Quantum free energy of scalar vibrations on the triakis triangular lattice with two types of bond at T = 1/8

The infinite triakis triangular lattice has sites A, B and C in each cell (r₁,r₂). With a bare letter meaning cell 0, the bonds of type 1 are the translates of A–B, A–B(−1,0), A–B(0,−1), B–C, B–C(−1,0) and B–C(0,−1); those of type 2 are the translates of B–B(1,0), B–B(0,1) and B–B(1,−1). Each site has one displacement u, with mass 1. Bonds have energy ½κ(u − u′)², with κ = 1 on type 1 and 2 on type 2. With ħ and Boltzmann's constant 1, bound W, the excess of the quantum over the classical free energy per mode.

Bounds are rounded outwards (lower ones down, upper ones up), and the gaps between them come from the printed numbers.

W is the mean of g = T ln(sinh y/y), y = 4√x, over the eigenvalues x = ω² of D, the matrix of force constants. As a sum of T ln(1 + x/ν²) over Matsubara frequencies ν, g(x) has derivatives of alternating sign. The absolute entries of D map the site weights (1, 6, 1) to (21, 186, 21), at most 31 times as much, so x ≤ 31.

Summing the squares in a row of Dᵏ gives the diagonal of D²ᵏ.
At A and C, D²: 3² + 3×1² = 12; D⁴: 3×17² + 12² + 3×4² + 9×2² + 9×1² = 1104; D⁶: 3×281² + 3×128² + 87² + 6×56² + 3×36² + 3×16² + 6×14² + 6×12² + 3×8² + 6×6² + 12×4² + 12×2² = 319764.
At B, D²: 18² + 6×2² + 6×1² = 354; D⁴: 354² + 6×62² + 6×17² + 6×8² + 12×4² + 12×2² = 150738; D⁶: 7218² + 6×1594² + 6×368² + 6×281² + 6×160² + 6×128² + 12×56² + 12×24² + 12×12² + 12×8² + 12×4² = 68929986.

For k = 0, 1, …, the moments mₖ = ⟨xᵏ⟩ begin 1, 8, 126, 2464, 50982, 1079528, 23189838, 503433904. The means of (31 − x)xᵏ begin 23, 122, 1442, 25402, 500914, 10275530.

A Gauss, Radau or Lobatto rule replaces the spectrum by a few weighted nodes with the same moments up to order K, fixing none, one or both ends of x's range as nodes. The others are the roots of a polynomial that is orthogonal under the weight which vanishes at those ends. The rule integrates a Hermite interpolant of g, whose remainder has one sign, so rules with a node at 0 give lower bounds and the others upper bounds.
K = 1: Lobatto gives (23/31) g(0) + (8/31) g(31), so W ≥ 0.595.
   Gauss gives g(8), so W ≤ 1.025.
K = 2: Radau gives (31/63) g(0) + (32/63) g(63/4), so W ≥ 0.788.
   Radau gives (529/591) g(122/23) + (62/591) g(31) ≈ 0.70475 + 0.24226, so W ≤ 0.948.
K = 3: Lobatto gives 0.4090 g(0) + 0.5381 g(721/61) + 0.05288 g(31) ≈ 0 + 0.702 + 0.122, so W ≥ 0.824.
   Gauss, from the roots of 31x² − 728x + 1918, gives 0.7146 g(3.024) + 0.2854 g(20.46) ≈ 0.3862 + 0.5174, so W ≤ 0.904.
K = 4: Radau, from the roots of 959x² − 24348x + 88109, gives 0.1607 g(0) + 0.5791 g(4.371) + 0.2602 g(21.02) ≈ 0 + 0.401 + 0.479, so W ≥ 0.880.
   Radau, from the roots of 9141x² − 204161x + 509840, gives 0.69737 g(2.8647) + 0.29308 g(19.470) + 0.009550 g(31) ≈ 0.3630 + 0.5160 + 0.0221, so W ≤ 0.902.
K = 5: Lobatto, from the roots of 31865x² − 765057x + 2408012, gives 0.1071 g(0) + 0.6137 g(3.726) + 0.2744 g(20.28) + 0.004788 g(31) ≈ 0 + 0.382 + 0.495 + 0.011, so W ≥ 0.888.
   Gauss, from the roots of 14159x³ − 538212x² + 5498141x − 11058192, gives 0.66243 g(2.6514) + 0.13638 g(13.434) + 0.20119 g(21.927) ≈ 0.32677 + 0.19234 + 0.37993, so W ≤ 0.900.
K = 6: Radau, from the roots of 76793x³ − 3101944x² + 34463147x − 76778404, gives 0.03517 g(0) + 0.64671 g(2.9575) + 0.140123 g(15.2107) + 0.177994 g(22.2254) ≈ 0 + 0.34416 + 0.21299 + 0.33880, so W ≥ 0.8959.
   Radau, from the roots of 1999163x³ − 72069879x² + 688699832x − 1342580544, gives 0.6535 g(2.611) + 0.12161 g(11.990) + 0.22374 g(21.448) + 0.001179 g(31) ≈ 0.3189 + 0.1601 + 0.4171 + 0.0027, so W ≤ 0.8988.

Gaps are relative to the last row's midpoint, W ≈ 0.898, and some odd K are skipped.
K | W ≥ | W ≤ | gap/W
6 | 0.8959 | 0.8988 | 0.32%
7 | 0.8965 | 0.8984 | 0.21%
8 | 0.8971 | 0.8983 | 0.13%
10 | 0.89742 | 0.89784 | 0.047%
12 | 0.89761 | 0.89775 | 0.016%
14 | 0.897666 | 0.897726 | 0.0067%
16 | 0.897677 | 0.897704 | 0.0030%
18 | 0.897686 | 0.897697 | 0.0012%
20 | 0.8976904 | 0.8976952 | 0.00053%
These rules and 20 exact moments took 0.2 s. The Wigner–Kirkwood series begins 8/3 − 112/5 + 180224/405 − 17401856/1575 ≈ −10624, with growing terms. At K = 8, knowing only x ≤ 62 gives W ≤ 0.8984, and having no ceiling W ≤ 0.8984, which multiply the gap by 1.1 and 1.1.

The derivatives of √x and ln x alternate too, so the K = 20 rules put the zero-point energy per mode at 1.25729 ≤ ⟨ω⟩/2 ≤ 1.25766. For the classical free energy T⟨ln(ω/T)⟩ they give only the upper bound 0.3600, since the lower rule has a node at ω = 0.